The spinless Salpeter equation for a particle of mass 1 in the cut-off Coulomb potential

In the continuum in three dimensions (ħ = c = 1), H = √(p² + 1) + V(r), with V = −1.2/(r + 1). Bound the lowest level E for ℓ = 0, 1 and 2. Gaps are relative to the binding energy below 1.

Bounds are rounded outwards (lower ones down, upper ones up). Gaps and other percentages come from the printed numbers.

Two local substitutes for the root give lower bounds. One is Herbst's inequality, which in the sector ℓ is |p| ≥ C/r with C = 2Γ(ℓ/2 + 1)²/Γ(ℓ/2 + ½)². It's applied after √(p² + 1) ≥ s|p| + √(1 − s²) for any s in [0, 1]. The other uses that the square root is operator monotone: for any φ(r), 1 + p² ≥ M = 1 + φ′ + (2ℓ + 2)φ/r − φ², so H ≥ V + √M if M ≥ 0. From above, the root lies below each tangent (1 + p² + μ²)/(2μ), which gives a Schrödinger operator, and Ritz's method can take it exactly in momentum space. All bounds are proved in interval arithmetic. Brackets show the gap to the best bound on the other side.

For ℓ = 0, where the binding energy is about 0.252 (uncertified):
- With C = 2/π and s = 0.51, V + 0.51C/r ≥ −0.2763, with its minimum at r ≈ 1.1, and the mass adds about 0.8602, so E ≥ 0.583 (65%).
- φ = 0.65r/(0.5 + r) gives M = 1 + 1.95/(0.5 + r) − 0.65r/(0.5 + r)² − 0.4225r²/(0.5 + r)² and E ≥ 0.7408 (2.8%), tightest at r ≈ 2.0.
- φ = 0.666r/(0.5 + r) − 0.0479r/(0.25 + r²) gives M = 1 + 1.998/(0.5 + r) − 0.1437/(0.25 + r²) − 0.666r/(0.5 + r)² − 0.443556r²/(0.5 + r)² + 0.0638028r²/((0.5 + r)(0.25 + r²)) + 0.09350559r²/(0.25 + r²)² and E ≥ 0.7457 (0.82%), tightest at r ≈ 2.4.
- The best φ solves a Klein–Gordon problem: a validated node count shows 1 + p² ≥ max(0.7465 − V, 0)², so E ≥ 0.7465 (0.51%).
- The nonrelativistic tangent μ = 1 adds 1 to the level of p²/2 + V, at most −0.23723, so E ≤ 0.7628 (6.5%).
- The tangent μ = 1.13 adds about 1.00748 to the level of p²/2.26 + V, at most −0.25167, so E ≤ 0.7559 (3.7%).
- The radial function e^(−0.57r) has ⟨V⟩ ≈ −0.38880 and ⟨p²⟩ = 0.3249, so Jensen's inequality would put its kinetic term below 1.15105. Its momentum density, ∝ p²/(p² + 0.3249)⁴, gives about 1.13744, so E ≤ 0.7487 (0.87%).
- Polynomials of 4, 6 and 8 terms times e^(−1.2r) give E ≤ 0.748296, 0.747786 and 0.747777 (0.9 s).
So 0.7465 ≤ E ≤ 0.747777, a gap of 0.51%. The last Ritz step gained 0.70% of that.

For ℓ = 1, where the binding energy is about 0.119 (uncertified):
- With C = π/2 and s = 0.45, V + 0.45C/r ≥ −0.0649, with its minimum at r ≈ 3.3, and the mass adds about 0.8930, so E ≥ 0.828 (45%).
- φ = 0.472r/(0.5 + r) gives M = 1 + 2.36/(0.5 + r) − 0.472r/(0.5 + r)² − 0.222784r²/(0.5 + r)² and E ≥ 0.88025 (0.76%), tightest at r ≈ 4.8.
- φ = 0.455r/(0.5 + r) + 0.00446r e^(−0.1r) gives M = 1 + 0.0223e^(−0.1r) − 0.000446r e^(−0.1r) − 0.0000198916r²e^(−0.2r) + 2.275/(0.5 + r) − 0.0040586r²e^(−0.1r)/(0.5 + r) − 0.455r/(0.5 + r)² − 0.207025r²/(0.5 + r)² and E ≥ 0.88069 (0.39%), tightest at r ≈ 3.4 and 9.3.
- The best φ gives E ≥ 0.88098 (0.15%).
- The nonrelativistic tangent μ = 1 adds 1 to the level of p²/2 + V, at most −0.113033, so E ≤ 0.88697 (5.0%).
- The tangent μ = 1.084 adds about 1.003255 to the level of p²/2.168 + V, at most −0.119446, so E ≤ 0.88381 (2.4%).
- The radial function r e^(−0.44r) has ⟨V⟩ ≈ −0.207788 and ⟨p²⟩ = 0.1936, so Jensen's inequality would put its kinetic term below 1.092521. Its momentum density, ∝ p⁴/(p² + 0.1936)⁶, gives about 1.089015, so E ≤ 0.88123 (0.21%).
- Polynomials of 4, 6 and 8 terms times r e^(−0.8r) give E ≤ 0.8814274, 0.8811614 and 0.8811567 (1.1 s).
So 0.88098 ≤ E ≤ 0.8811567, a gap of 0.15%. The last Ritz step gained 2.7% of that.

For ℓ = 2, where the binding energy is about 0.0649 (uncertified):
- With C = 8/π and s = 0.36, V + 0.36C/r ≥ −0.01904, with its minimum at r ≈ 6.9, and the mass adds about 0.93295, so E ≥ 0.9139 (33%).
- φ = 0.3546r/(0.5 + r) gives M = 1 + 2.4822/(0.5 + r) − 0.3546r/(0.5 + r)² − 0.12574116r²/(0.5 + r)² and E ≥ 0.93501 (0.17%), tightest at r ≈ 8.3 and ∞.
- φ = 0.354477r/(0.5 + r) − 0.003r e^(−0.5r) gives M = 1 + 2.481339/(0.5 + r) − 0.021e^(−0.5r) + 0.0015r e^(−0.5r) − 0.354477r/(0.5 + r)² − 0.125653943529r²/(0.5 + r)² + 0.002126862r²e^(−0.5r)/(0.5 + r) − 0.000009r²e^(−r) and E ≥ 0.935064 (0.092%), tightest at r ≈ 5.8 and ∞.
- The best φ gives E ≥ 0.935098 (0.039%).
- The nonrelativistic tangent μ = 1 adds 1 to the level of p²/2 + V, at most −0.0626976, so E ≤ 0.937303 (3.4%).
- The tangent μ = 1.054 adds about 1.0013833 to the level of p²/2.108 + V, at most −0.0654043, so E ≤ 0.935979 (1.4%).
- The radial function r² e^(−0.34r) has ⟨V⟩ ≈ −0.1200990 and ⟨p²⟩ = 0.1156, so Jensen's inequality would put its kinetic term below 1.0562197. Its momentum density, ∝ p⁶/(p² + 0.1156)⁸, gives about 1.0552306, so E ≤ 0.935132 (0.052%).
- Polynomials of 4, 6 and 8 terms times r² e^(−0.5r) give E ≤ 0.93513862, 0.93512358 and 0.93512352 (1.1 s).
So 0.935098 ≤ E ≤ 0.93512352, a gap of 0.039%. The last Ritz step gained 0.24% of that.

The step from ℓ = 0 to ℓ = 1 is therefore between 0.1332 and 0.1347.